The mixture A₄B₂ in a three-dimensional trap, with Gaussian forces

Four bosons A of mass 1 and two bosons B of mass 1 move in ℝ³, each with p²/2m + ½mx² (ħ = ω = 1). A pair at distance r has V = exp(−r²/4) for AA, V = −2 exp(−r²/4) for AB and V = −exp(−r²/4) for BB. E is the ground-state energy.

Bounds, including those on the pairs' levels, are rounded outwards (lower ones down, upper ones up). The gap and percentages come from the printed numbers.

The total mass is 4 + 2 = 6. Post's identity makes H − 3/2 a sum of pair terms ½wp² + ½kr² + V, with k = mm′/6 and w = (m + m′)²/(6mm′). Bazley's projection certifies their levels.
pair | number | k | w | √(wk) | first order | level ≥
AA | 6 | 1/6 | 2/3 | 0.3333 | 0.5000 + 0.5443 | 0.9536
AB | 8 | 1/6 | 2/3 | 0.3333 | 0.5000 − 1.0887 | −0.8101
BB | 1 | 1/6 | 2/3 | 0.3333 | 0.5000 − 0.5443 | −0.1104
So E ≥ 1.5 + 6 × 0.9536 − 8 × 0.8101 − 0.1104 = 0.6304.

The internal kinetic energy of A₄ and B₂ can be reshared, since any normalized mix of pᵢ − P/N, pⱼ − P′/N′ and two species' relative momentum is conjugate to r, with P and P′ their total momenta. A share s from N bosons of total mass M gives like pairs w = 4s/M, and n unlike pairs √w = Σ√(s(N − 1)²/Mn) + √((M + M′)²/6MM′n). A gives 0.1 (was 2/3) to AA and 0.9 (was 1/3) to AB; B gives 0.75 (was 2/3) to AB and 0.25 (was 1/3) to BB (0.28 s to optimize).
pair | w, rounded down | √(wk) | first order | level ≥
AA | 0.1 × 1 ≥ 0.10000 | 0.129099 | 0.1936 + 0.7668 | 0.7908
AB | [√(0.9 × 9/32) + √(0.75 × 1/16) + √(3/32)]² ≥ 1.0522 | 0.4188 | 0.6282 − 0.9627 | −0.5465
BB | 0.25 × 2 ≥ 0.50000 | 0.28868 | 0.4330 − 0.5829 | −0.2177
Now E ≥ 1.5 + 6 × 0.7908 − 8 × 0.5465 − 0.2177 = 1.6551.

From above take exp(−½Σar²), with a = 0.11 for AA, 0.33 for AB and 0.28 for BB. A pair has ⟨r²⟩ = (3/2)R and ⟨exp(−r²/4)⟩ = (1 + R/4)^(−3/2), where R is its resistance in a network of conductances a. Modes within A have stiffness 4 × 0.11 + 2 × 0.33 = 1.1 and within B have stiffness 4 × 0.33 + 2 × 0.28 = 1.88. Energies are rounded up.
pair | R | (3/4)a(1/m + 1/m′) | (3/4)kR | ⟨V⟩ | all such pairs
AA | 2/1.1 ≈ 1.818 | 0.1650 | 0.2273 | 0.5701 | 5.7744
AB | (3/4)/1.1 + (1/2)/1.88 + 1/2.640 ≈ 1.3266 | 0.4950 | 0.1659 | −1.3015 | −5.1248
BB | 2/1.88 ≈ 1.064 | 0.4200 | 0.1330 | −0.7020 | −0.1490
With the centre of mass, E ≤ 2.0006.

So 1.6551 ≤ E ≤ 2.0006. The gap 0.3455 is 2.4% of the trial state's Σ|⟨V⟩| = 14.5, and resharing closed 75% of Post's. Gaussians of the unrounded widths overshoot the reshared levels by totals of 0.2871 for AA, 0.0463 for AB and 0.0012 for BB, leaving 0.0109 for the trial state's extra kinetic energy and rounding. Attraction wins, as E is below the free 9. Without the trap this state has internal energy −2.323 or less, so some of the atoms bind by themselves.

Changing only AB gives:
V for AB | A's share to AB | Post | reshared | upper
2 exp(−r²/4) | 0.3 | 16.951 | 17.101 | 18.059
−exp(−r²/4) | 0.83 | 6.228 | 6.752 | 6.972
−4 exp(−r²/4) | 0.95 | −11.636 | −9.632 | −9.067